Boundary terms in a cluster bound for the ionic t–V model on the comb at n = 1/2

Spinless fermions move on an infinite one-dimensional lattice with sites A, B, C and D in each cell. Each cell's bonds, with the far end's cell offset in brackets, are of three types:
  α (backbone): A–C, C–A(1), with t = 1
  β (teeth): A–B, with t = 2
  γ (teeth): C–D, with t = 2
Coordination numbers are 3 for A and C, and 1 for B and D.

  H = Σ_bonds [−t T_ij + V q_i q_j] + Σ_sites ε q_i,

with T_ij = c†_i c_j + h.c. and q_i = n_i − ½. Here V = 1.5; ε = 2 on A and D; ε = −2 on B and C. There are n = 1/2 fermions per site, or 2 per cell, and e is the ground-state energy per site.

Take the cluster A0 B0 C0 D0 A1 B1 C1, with sites numbered 1 to 7 in that order. Sites are named by position, so B1 is site B of cell 1. Which equalities between the means of equivalent operators raise its lower bound on e most, starting from equal weights?

Bounds are rounded outwards (lower ones down, upper ones up). Gaps and percentages come from the printed numbers.

Averaging a ground state over the lattice's symmetries keeps its energy and gives equivalent terms equal means. So if a cluster operator h has the same total coefficient, for each type of term, as one cell of H − μ Σ q_i, then 4e = ⟨h⟩, which is at least the lowest level λ of h over all sectors of particle number. Each bound has its own best μ, and a cluster's means refer to a mixture of the lowest states of h with the right density. The cluster has the bonds α 13 35 57, β 12 56, γ 34. Equal weights give
  h = −(2/3)(T_13 + T_35 + T_57) − (T_12 + T_56) − 2 T_34 + (q_1 q_3 + q_3 q_5 + q_5 q_7) + 0.75(q_1 q_2 + q_5 q_6) + 1.5 q_3 q_4 + (q_1 + q_5) − (q_2 + q_3 + q_6 + q_7) + 2 q_4 − μ[0.5(q_1 + q_2 + q_3 + q_5 + q_6 + q_7) + q_4],
and e ≥ −1.779072 at μ ≈ −2.62. The largest sector has 35 states. Some of the means that should agree are (uncertified)
  q_3 0.370, q_7 0.400;
  T_13 0.224, T_35 0.201, T_57 0.371;
  q_1 q_3 −0.153, q_3 q_5 −0.149, q_5 q_7 −0.185;
  T_12 0.622, T_56 0.524;
  q_1 q_2 −0.242, q_5 q_6 −0.210.

Upper bounds come from trial states. Uncorrelated sites, filled at random so as to minimize just the on-site terms, have energy −1.375. A Hartree–Fock state with about equal densities on equivalent sites gives e ≤ −1.757249. A matrix-product state of bond dimension 16 gives e ≤ −1.758115. A gap is the distance from a lower bound to −1.758115, relative to the energy −1.375 + 1.758115 = 0.383115 gained over the uncorrelated sites.

If operators F and G are equivalent in the lattice, a multiple of F − G may be added to h, and the best one forces ⟨F⟩ = ⟨G⟩. For the five types of operator whose means disagree most, among simple ones on up to three orbitals, imposing just the most violated relation gives
  T_57 − T_35, with mean 0.170: e ≥ −1.774752;
  T_12 − T_56, with mean 0.098: e ≥ −1.777525;
  T_67 − T_23, with mean 0.056: e ≥ −1.777202;
  q_5 T_36 − q_5 T_67, with mean 0.054: e ≥ −1.773773;
  q_3 T_57 − q_7 T_35, with mean 0.051: e ≥ −1.777027.
Each step below makes such trials and keeps the best, reoptimizing all coefficients. An arrow is a translation, and ~ another symmetry.
step | F | G | their sites | ⟨F⟩, ⟨G⟩ before | both after | lower bound | its rise as a share of the starting gap
1 | q_5 T_36 | q_5 T_67 | A1 C0 B1 ~ A1 B1 C1 | −0.033, −0.087 | −0.043 | −1.773773 | 25%
2 | T_12 | T_56 | A0 B0 → A1 B1 | 0.622, 0.534 | 0.576 | −1.772541 | 5.9%
3 | q_5 | q_1 | A1 → A0 | −0.361, −0.389 | −0.376 | −1.769426 | 15%
4 | T_13 | T_35 | A0 C0 ~ C0 A1 | 0.293, 0.194 | 0.220 | −1.763195 | 30%
5 | q_7 | q_3 | C1 → C0 | 0.452, 0.370 | 0.377 | −1.759302 | 19%
6 | q_5 T_46 | q_1 T_24 | A1 D0 B1 ~ A0 B0 D0 | 0.007, −0.007 | 0.001 | −1.759118 | 0.9%
7 | q_5 T_16 | q_1 T_25 | A1 A0 B1 ~ A0 B0 A1 | 0.019, 0.003 | 0.005 | −1.758956 | 0.8%
8 | q_3 T_56 | q_7 T_56 | C0 A1 B1 ~ C1 A1 B1 | 0.223, 0.218 | 0.222 | −1.758862 | 0.4%

At step 3 the largest mismatch, 0.044 between T_57 and T_35, would have gained 0.000501, against 0.003115 for the one kept. Steps 1, 6, 7 and 8 bring in operators that h did not contain. Rounded to three decimals, the final certificate, at μ = −1.33, adds to h
  0.3(q_5 T_36 − q_5 T_67) + 0.981(T_12 − T_56) + 2.363(q_5 − q_1) + 0.336(T_13 − T_35) + 0.872(q_7 − q_3) + 0.122(q_5 T_46 − q_1 T_24) + 0.085(q_5 T_16 − q_1 T_25) + 0.159(q_3 T_56 − q_7 T_56).
With 0, 1, 2, … fermions the lowest levels are about −1.16, −5.03, −6.34, −7.036, −7.035, −6.94, −2.20, 4.16. The proved minimum gives e ≥ −7.035525/4 ≥ −1.758882. A separate certificate, not shown, has less rounded coefficients, and its own minimum over all particle numbers gives −1.758862.

Optimizing the weights of H's terms imposes 9 relations and gives −1.758756. Whole families add to that:
family | more relations | lower bound | share of that gap closed
+ q_k T_ij | 33 | −1.758674 | 13%
+ T_ij | 5 | −1.758690 | 10%
+ q_i q_j | 5 | −1.758734 | 3.4%
+ q_k q_i q_j | 9 | −1.758738 | 2.8%
+ the families on up to two orbitals together | 10 | −1.758675 | 13%
+ the families on up to three orbitals together | 52 | −1.758661 | 15%
The single families' largest mismatches at the optimized weights are q_5 T_16 0.004 against q_1 T_25 0.003; T_25 −0.005 against T_16 −0.008; q_2 q_5 −0.1519 against q_1 q_6 −0.1522; q_2 q_5 q_6 −0.095 against q_1 q_2 q_6 −0.096.
The last row took 0.2 s from a warm start, and the eight chosen relations reach 99.0% of its gain over their starting point.

Result: −1.758661 ≤ e ≤ −1.758115, a gap of 0.14%. The lower bound comes from adding the families on up to three orbitals together, by a separate certificate that is not shown.